Bosons with pair hopping on the two-leg ladder at filling 1/2

Each site of the infinite two-leg ladder holds any number of bosons, n = b†b. A site has 2 leg bonds and 1 rung bond.
H = −Σ_leg K_ij − Σ_rung K_ij + Σ u_i, with K_ij = b_i†b_j + (2/3)b_i†²b_j² + h.c. and u = 6n(n − 1).
Bound e, the lowest energy per site at mean density ⟨n⟩ = 1/2.

Bounds and percentage ranges are rounded outwards (lower ends down, upper ends up). Gaps and other percentages come from the printed numbers.

Anderson's bound writes H as a sum of overlapping cluster Hamiltonians h, each at least its lowest level. A chemical potential handles the density: replacing u by v = u + 0.3n shifts e by 0.15. Each h conserves N = Σ n, so small N can be diagonalized (levels at or near the minimum are rounded down, to certified floors). For the tail of large N, h is bounded by a sum of one-site floors, since K_ij ≤ κ_i + κ_j with κ = (1/3)n + (2/3)n².
A leg bond has h = −K₁₂ + (1/3)(v₁ + v₂). On |1, 1⟩, |2, 0⟩ (symmetrized) it is [0.2, −2; −2, 43/15]. For N = 0…2 the lowest levels are 0, −0.9001, −0.87. For whole n the floor is (4/3)n² − (67/30)n ≥ 2n − 47/15 on each end, so h ≥ 2N − 94/15, which is at least −0.2667 from N = 3 on.
A rung bond has the same h as a leg bond.
So e ≥ −0.15 − 0.9001 + 1/2 × (−0.9001) ≥ −1.501.

For the star of bonds around a site, let h be 0.55u + 0.79n at the centre, plus the mean of 0.3u + 0.65n − K over its 2 leg neighbours, plus 0.15u + 0.33n − 0.5K for its rung neighbour. For N = 0…4 the lowest levels are 0, −0.338, −0.3471, −0.103, 0.527. For whole n the floor is 2.3n² − 3.01n ≥ 0.96n − 1.67 on the centre, (17/30)n² − (89/120)n ≥ 0.96n − 341/300 on each of 2 tips and (17/30)n² − (221/300)n ≥ 0.96n − 1.13 on one tip, so h ≥ 0.96N − 761/150, which is at least −0.2734 from N = 5 on. The stars add up to H with u replaced by u + 1.77n, so e ≥ −0.885 − 0.3471 ≥ −1.233.

Trial states bound e from above. The best Gutzwiller product of one-site states that was found has probabilities P(0), P(1), … ≈ 0.524, 0.452, 0.023, 0.001, <0.001, … with |⟨b⟩| = 0.64. From its unrounded amplitudes, on-site energy 0.3064 and hopping −1.3068 give e ≤ −1.000. Products of clusters of 2 sites, holding all the rung bonds, give −1.020. Matrix-product states of bond dimension 2, 4, 8 and 12 give −1.069, −1.092, −1.096 and −1.096.

In the table, a cluster's bonds first have equal weights within a class, each with its share of its ends. Then each u, n and bond gets its own weight. The chemical potential is optimized for every entry. Sectors up to the listed N are certified one by one, on symmetric states, which hold the lowest level by Perron–Frobenius. A double star is a bond and every bond that touches it. 'With all neighbours' adds every adjacent site, and all bonds among them. A ball of radius 2 has the sites within two steps of one, and their bonds. Gaps from the reweighted bounds to −1.096 are relative to T = 1.34, the size of the hopping energy in the matrix-product state.
clusters | sites | N ≤ | states in the largest sector | e ≥ (equal) | e ≥ (reweighted) | gap | seconds
bonds | 2, 2 | 24 | 13 | −1.501 | −1.501 | 30% | 0.1
stars | 4 | 6 | 50 | −1.233 | −1.233 | 10% | 0.07
4-rings | 4 | 6 | 24 | −1.265 | −1.265 | 13% | 0.02
double stars | 6, 6 | 9 | 1001 | −1.182 | −1.171 | 5.6% | 0.5
two 4-rings on one bond | 6 | 9 | 518 | −1.179 | −1.170 | 5.5% | 0.2
bonds with all neighbours | 6, 6 | 9 | 1001 | −1.180 | −1.169 | 5.4% | 0.9
balls of radius 2 | 8 | 14 | 58410 | −1.150 | −1.140 | 3.3% | 17
4-rings with all neighbours | 8 | 14 | 29160 | −1.152 | −1.139 | 3.2% | 6

Once averaged over the lattice's symmetries, a state has the same ⟨n⟩, ⟨u⟩ and ⟨K⟩ throughout each class, and reweighting exploits that. The optimum of the equally weighted 4-rings with all neighbours has these uncertified averages:
part | averages | its best share of the class's u or K
α: 4 sites of degree 3 | ⟨n⟩ = 0.50, ⟨u⟩ = 0.226 | 0.84
β: 4 sites of degree 2 | ⟨n⟩ = 0.50, ⟨u⟩ = 0.206 | 0.16
2 leg bonds α–α | ⟨K⟩ = 0.88 | 0.49
2 rung bonds α–α | ⟨K⟩ = 0.88 | 0.96
4 leg bonds α–β | ⟨K⟩ = 0.93 | 0.51
2 rung bonds β–β | ⟨K⟩ = 0.93 | 0.04
After reweighting, ⟨u⟩ = 0.231 on sites, ⟨K⟩ = 0.91 on leg bonds and ⟨K⟩ = 0.91 on rung bonds. Leaving the weights of n, of u or of the bonds unoptimized gives −1.144, −1.150 or −1.152. With all weights free, also making equivalent sites agree on every P(n) up to n = 4 adds nothing visible. At the reweighted optimum (−1.139) the 8-site cluster has N = 4, and P(n) ≈ 0.519, 0.462, 0.019, <0.001, … on a site of degree 3, against 0.520, 0.461, 0.019, <0.001, … in the matrix-product state. Thus −1.139 ≤ e ≤ −1.096, and the Gutzwiller bound is too high by 7.1% to 11% of T.

With the hopping scaled by s, using reweighted bonds with all neighbours:
s | e ≥ | Gutzwiller e ≤ | its largest |⟨b⟩|
1/4 | −0.250 | −0.200 | 0.53
1/2 | −0.528 | −0.429 | 0.57
3/4 | −0.835 | −0.694 | 0.61
5/4 | −1.529 | −1.347 | 0.66
As e is concave in s, the true hopping energy at s = 1 is at least (−1.529 + 1.096)/0.25 = −1.732 and at most (−1.096 + 0.528)/0.5 = −1.136.